An off-centre donor in a parabolic well and a perpendicular magnetic field

The confinement has ω_z = 2, and B = 0.2 lies along z. In effective atomic units and without spin, H = ½(p + A)² + 2(z − 1)² − 1/r, with A = (−0.1y, 0.1x, 0). Enclose E, the lowest level with L_z = m = −2, in the 3D continuum.

Bounds, including intermediate ones, are rounded outwards (lower ones down, upper ones up). Gaps and percentages come from the printed numbers.

In this sector H = H₀ − 1/r with H₀ = ½p² + 0.005ρ² + 2z² − 4z + 1.8, where ρ² = x² + y². Its transverse frequency is 0.1. Its spectrum in the sector starts at E₀ = 3·0.1 + 0.5·2 − 0.2 = 1.1.

Dropping the harmonic terms leaves the Coulomb level n = 3, so E ≥ −1/18 − 0.2. By the diamagnetic inequality, 0.35(p + A)² − 1/r ≥ −0.5/0.7. The rest of H is at least 0.5777, so E ≥ −0.1366. The tangent 0.005ρ² ≥ 0.1519 − 1.155/ρ² turns |m| = 2 into 1.3 and n into 2.3, so dropping the well in z, E ≥ −0.1427. Giving 0.135p² to the attraction puts its level n = 3 at −(1/18)/0.27. Then H₀ − 0.135p² starts at 1.3·√0.73 − 0.2 ≥ 0.9107. Together, E ≥ 0.7049. From above, the trial function r² e^(−λr) with nℓ = 3d has ⟨H⟩ = 0.5λ² − (1/3)λ + 1.8 + 4.06/λ², and λ = 1.8 gives E ≤ 4.0731.

To prove E ≥ ε, show that H − ε has no negative eigenvalue. For a share t of the kinetic energy, write H − ε = [t(p² + λ²)/2 − 1/r] + W. The bracket is diagonal in the Sturmians, which are Coulomb functions with the common exponent λ and ⟨1/r⟩ = 1. Its entries are tλn − 1, with n = radial nodes + ℓ + 1, so only the first few are negative. If W ≥ 0, then W ≥ WP(PWP)⁻¹PW for any projector P (Aronszajn), and with P on a few Sturmians that leaves a finite matrix. For one function φ, with w = ⟨s, Wφ⟩ on each Sturmian s, the determinant changes sign, so that one negative eigenvalue is lifted, if ⟨φ, Wφ⟩ + Σw²/(tλn − 1) < 0. Sturmians left out of a table have w = 0.

Take t = 0.24, λ = 1.3 and ε = 0.73. Then H₀ − 0.12p² starts at 1.3·√0.76 − 0.2 ≥ 0.93331. That is at least ε + tλ²/2 = 0.9328, so W ≥ 0. For the single Sturmian φ with nℓ = 3d,
  Wφ = [2.964/r + 0.225 + 0.005ρ² + 2z² − 4z]φ.
The table has each operator's element between s and φ at λ = 1. By scaling, w is their sum with the weights 0.225/1.3 ≈ 0.17308, 0.005/1.3³ ≈ 0.0022758, 2/1.3³ ≈ 0.91033 and −4/1.3² ≈ −2.3669, plus 2.964 for s = φ.
s (nℓ) | overlap | ρ² | z² | z | w | tλn − 1 | w²/(tλn − 1)
3d | 3 | 36 | 6 | 0 | 9.027 | −0.064 | −1273
4d | −√6/2 | −18√6 | −3√6 | 0 | −7.002 | 0.248 | 197.7
4f | 0 | 0 | 0 | 2√6 | −11.60 | 0.248 | 542.6
5d | 0 | 36√21/7 | 6√21/7 | 0 | 3.629 | 0.56 | 23.52
5f | 0 | 0 | 0 | −√3 | 4.100 | 0.56 | 30.02
5g | 0 | −30√7/7 | 30√7/7 | 0 | 10.30 | 0.56 | 189.4
6d | 0 | −9√14/7 | −3√14/14 | 0 | −0.7408 | 0.872 | 0.6293
6g | 0 | 3√70/7 | −3√70/7 | 0 | −3.256 | 0.872 | 12.16
The last column and ⟨φ, Wφ⟩ = 9.027 add up to −270 < 0. That lifts the bracket's only negative entry, so E ≥ 0.73.

Now P takes all Sturmians with n ≤ N. The upper bound is Rayleigh–Ritz's in the same shells, with its own λ, and both are checked in interval arithmetic.
N | functions | λ | t | lower | upper | gap/binding | seconds, given λ
3 | 1 | 1.3 | 0.24 | 0.73 | 4.1 | 15 | 0.01
4 | 3 | 2.1 | 0.113 | 0.77 | 1.82 | 4.7 | 0.02
5 | 6 | 1.7 | 0.14 | 0.798 | 1.65 | 3.8 | 0.03
7 | 15 | 1.7 | 0.13 | 0.822 | 1.23 | 1.8 | 0.03
9 | 28 | 2 | 0.097 | 0.841 | 1.06 | 0.98 | 0.02
12 | 55 | 2.5 | 0.064 | 0.854 | 0.959 | 0.47 | 0.03
16 | 105 | 3 | 0.045 | 0.8679 | 0.903 | 0.16 | 0.07
22 | 210 | 3 | 0.0435 | 0.8748 | 0.8809 | 0.027 | 0.3
30 | 406 | 4 | 0.02576 | 0.87701 | 0.87735 | 0.0015 | 2
38 | 666 | 4 | 0.02574 | 0.877176 | 0.877204 | 1.3e-4 | 5
The binding energy obeys 0.222796 ≤ E₀ − E ≤ 0.222824, and relative gaps use its lower end. The earlier lower bounds fall short of the best upper one by 508% (free atom), 455% (diamagnetic inequality), 458% (tangent), 77% (shared kinetic energy) and 66% (one-function projection). For a host like InP (mass 0.08, permittivity 12.5) the energy unit is 13.9 meV, so this level lies about 3.10 meV below E₀ at 1.93 T.

Keeping only the lowest angular momenta, at N = 22 and the same λ, with t searched afresh:
max ℓ | its weight in ψ at N = 38 (uncertified) | lower | upper
2 | 0.4522 | 0.65 | 4.0
3 | 0.1673 | 0.73 | 1.70
4 | 0.0793 | 0.77 | 1.59
5 | 0.1368 | 0.788 | 1.30
6 | 0.0151 | 0.821 | 1.20

The best Ritz function's moments (uncertified), with the first trial's in brackets, are ⟨1/r⟩ ≈ 0.245 (0.600), ⟨ρ²⟩ ≈ 21.1 (3.70), ⟨z²⟩ ≈ 1.24 (0.617) and ⟨z⟩ ≈ 0.995 (0).

Other levels, bounded the same way:
sector | level | lower | upper | level − E ≥ | ≤
m = 0 | 1 | 0.52075 | 0.52076 | −0.35646 | −0.35641
m = −1 | 1 | 0.79095 | 0.79100 | −0.08626 | −0.08617
m = −3 | 1 | 0.9179 | 0.9190 | 0.0406 | 0.0419

Varying B:
B | E₀ | binding at least | at most
0.14 | 1.07 | 0.1926 | 0.1944
0.2 | 1.1 | 0.22279 | 0.22283
0.28 | 1.14 | 0.25509 | 0.25515